Ising model on the ruby lattice: how to share the energy among clusters

The infinite ruby lattice has sites (−1,−1), (2,−1), (1,1), (3,1), (−1,2), (1,3), repeated with periods (5,0) and (0,5), with metric R² = x² + xy + y². Each site has a spin σ = ±1, and H = Σ J σᵢσⱼ − Σ h σᵢ, counting each pair once, with couplings labelled by symmetry class.

class | R² | example | pairs per site
1 | 3 | (2,−1) to (1,1) | 1
2 | 4 | (1,1) to (3,1) | 1
3 | 7 | (4,−1) to (1,1) | 1
4 | 9 | (−2,1) to (1,1) | 1

Bound the ground-state energy per site, E₀, for (J₁, J₂, J₃, J₄, h) = (8, 6, 6, −7, 24), (4, 4, 3, 4, 9) and (8, 4, 3, 2, 4).

With spatial averages M = ⟨σ⟩ and C = ⟨σᵢσⱼ⟩, the energy per site is E = J₁C₁ + J₂C₂ + J₃C₃ + J₄C₄ − hM. If a cluster's energy ε averages to E over its symmetry images, then E₀ ≥ min ε. Equal shares divide each coefficient by the number of such terms in the cluster. Optimized shares, from a linear program, move weight between terms that are congruent under the lattice's symmetries. Consistent marginals also allow differences of congruent products that are not in H, which average to zero too. Every bound is checked exactly on all states. The clusters need not be nested, and a site's letter also stands for its value.

sites | cluster | terms in M, C₁, C₂, C₃, C₄ | states up to symmetry
5 | a (2,−1), b (1,1), c (3,1), d (−1,2), e (1,3) | 5, 2, 3, 2, 1 | 20
7 | a (2,−1), b (4,−1), c (1,1), d (3,1), e (−1,2), f (1,3), g (−1,4) | 7, 4, 5, 4, 1 | 72
9 | a (2,−1), b (4,−1), c (1,1), d (3,1), e (−1,2), f (4,2), g (1,3), k (−1,4), l (2,4) | 9, 6, 6, 6, 3 | 104
12 | a (−1,−1), b (2,−1), c (4,−1), d (7,−1), e (1,1), f (3,1), g (−1,2), k (4,2), l (1,3), m (−1,4), o (2,4), p (−1,7) | 12, 6, 6, 6, 9 | 752

The 5-site cluster can be checked by hand. The table below lists its states up to symmetry, with their sums of the terms in M, C₁, C₂, C₃, C₄, and their energies.
For (8, 6, 6, −7, 24), equal shares for (M, C₁, C₂, C₃, C₄) are (−24/5, 4, 2, 3, −7), which gives ε₁ ≥ −127/5. Adding (9/5)(c + e) − (1/5)(a + d) − (16/5)b, which averages to 0, gives ε₁′ ≥ −19.
For (4, 4, 3, 4, 9), equal shares are (−9/5, 2, 4/3, 3/2, 4), which gives ε₂ ≥ −152/15. Adding (4/5)(c + e) − (17/10)(a + d) + (9/5)b − (1/3)ce + (1/6)(bc + be), which averages to 0, gives ε₂′ ≥ −8.
For (8, 4, 3, 2, 4), equal shares are (−4/5, 4, 4/3, 3/2, 2), which gives ε₃ ≥ −122/15. Adding −(1/5)(c + e) + (3/10)(a + d) − (1/5)b − (1/3)ce + (1/6)(bc + be), which averages to 0, gives ε₃′ ≥ −7.

abcde | sums of its terms | 5ε₁ | ε₁′ | 30ε₂ | ε₂′ | 30ε₃ | ε₃′
+++++ | 5, 2, 3, 2, 1 | −55 | −11 | 180 | 6 | 390 | 13
++++− | 3, 2, −1, 0, 1 | −77 | −19 | 38 | 0 | 188 | 7
+++−+ | 3, 0, 3, 0, −1 | −7 | −1 | −162 | −2 | −12 | −1
+++−− | 1, 0, −1, 2, −1 | 31 | 3 | −124 | −2 | −34 | −1
++−+− | 1, 2, −1, −2, 1 | −59 | −19 | 56 | −2 | 146 | 5
++−−+ | 1, 0, −1, −2, −1 | −29 | −9 | −304 | −8 | −214 | −7
++−−− | −1, 0, −1, 0, −1 | 49 | 3 | −106 | −4 | −76 | −3
+−+++ | 3, −2, −1, 2, 1 | −127 | −19 | −112 | −8 | −202 | −7
+−++− | 1, −2, −1, 0, 1 | −109 | −19 | −94 | −8 | −244 | −7
+−+−+ | 1, 0, −1, 0, −1 | 1 | 7 | −214 | −8 | −124 | −5
+−+−− | −1, 0, −1, 2, −1 | 79 | 19 | −16 | −2 | 14 | 1
+−−+− | −1, −2, 3, −2, 1 | −51 | −11 | 84 | −4 | −126 | −3
+−−−+ | −1, 0, −1, −2, −1 | 19 | 7 | −196 | −8 | −166 | −5
+−−−− | −3, 0, 3, 0, −1 | 137 | 27 | 162 | 2 | 132 | 5
−++−+ | 1, −2, 3, −2, 1 | −99 | −19 | −24 | 6 | −174 | −7
−++−− | −1, −2, −1, 0, 1 | −61 | −15 | 14 | 6 | −196 | −7
−+−−− | −3, −2, −1, 2, 1 | 17 | −3 | 212 | 10 | −58 | −3
−−+−+ | −1, 2, −1, −2, 1 | −11 | 5 | 164 | 8 | 194 | 5
−−+−− | −3, 2, −1, 0, 1 | 67 | 17 | 362 | 14 | 332 | 11
−−−−− | −5, 2, 3, 2, 1 | 185 | 37 | 720 | 24 | 630 | 21

For (8, 6, 6, −7, 24), take σ = −1 only where 4x − y ≡ 1, 2, 13, 14 mod 15 (18-site cell). Its moments (M, C₁, C₂, C₃, C₄) are (1/3, −1/3, −1/3, 1/3, 1), so E₀ ≤ −53/3. The table gives a lowest state of each cluster under equal shares, and its lower bounds. Gaps, in brackets, are relative to the ordering energy (a uniformly random configuration’s energy minus this one’s), 53/3. An entry “same” repeats the bound to its left.

sites | lowest state | equal | optimized | marginals
5 | +−+++ | −127/5 (44%) | −19 (7.5%) | same
7 | ++−++−+ | −808/35 (31%) | −19 (7.5%) | −53/3
9 | +++−++−++ | −23 (30%) | −53/3 | same
12 | ++++−−++−+++ | −27 (53%) | −53/3 | same

So E₀ = −53/3. On 5 sites equal shares pick +−+++, which, averaged over the cluster's symmetries, gives ⟨b⟩ = −1 but ⟨c⟩ = 1, although these are congruent. On 7 sites optimized shares still allow +++−++− (1/2), ++−++++ (1/4) and −+++−++ (1/4), which give ⟨acdf⟩ = −1 but ⟨bcdf⟩ = 0.

For (4, 4, 3, 4, 9), take σ = −1 only at (−1,−1), (1,1), (2,4), (3,6), with periods (5,0), (−5,10) (12-site cell). Its moments are (1/3, −1/3, −1/3, 1/3, −1/3), so E₀ ≤ −6. Gaps, in brackets, are relative to the ordering energy, 6.

sites | lowest state | equal | optimized | marginals
5 | ++−−+ | −152/15 (69%) | −8 (33%) | same
7 | ++−−−++ | −318/35 (51%) | −22/3 (22%) | −62/9 (15%)
9 | +−++−+−+− | −23/3 (28%) | −62/9 (15%) | same
12 | ++−+++−+−+−+ | −7 (17%) | −6 | same

So E₀ = −6.

For (8, 4, 3, 2, 4), take σ = −1 only where y ≡ 1, 4, 7, 8 mod 10 (12-site cell). Its moments are (0, −1, −1/3, 1/3, 1), so E₀ ≤ −19/3. Gaps, in brackets, are relative to the ordering energy, 19/3. Consistent marginals gain nothing over optimized shares on these clusters.

sites | lowest state | equal | optimized
5 | +−++− | −122/15 (28%) | −7 (11%)
7 | +−++−−+ | −523/70 (18%) | −19/3
9 | ++−−+++−− | −61/9 (7.0%) | −19/3
12 | +−+−+−−++−−+ | −9 (42%) | −19/3

So E₀ = −19/3. On 5 sites equal shares pick +−++−, which gives ⟨a⟩ = 1 but ⟨c⟩ = 0.

The linear programs for the two largest clusters took 0.05 s on 9 sites and 0.2 s on 12 sites.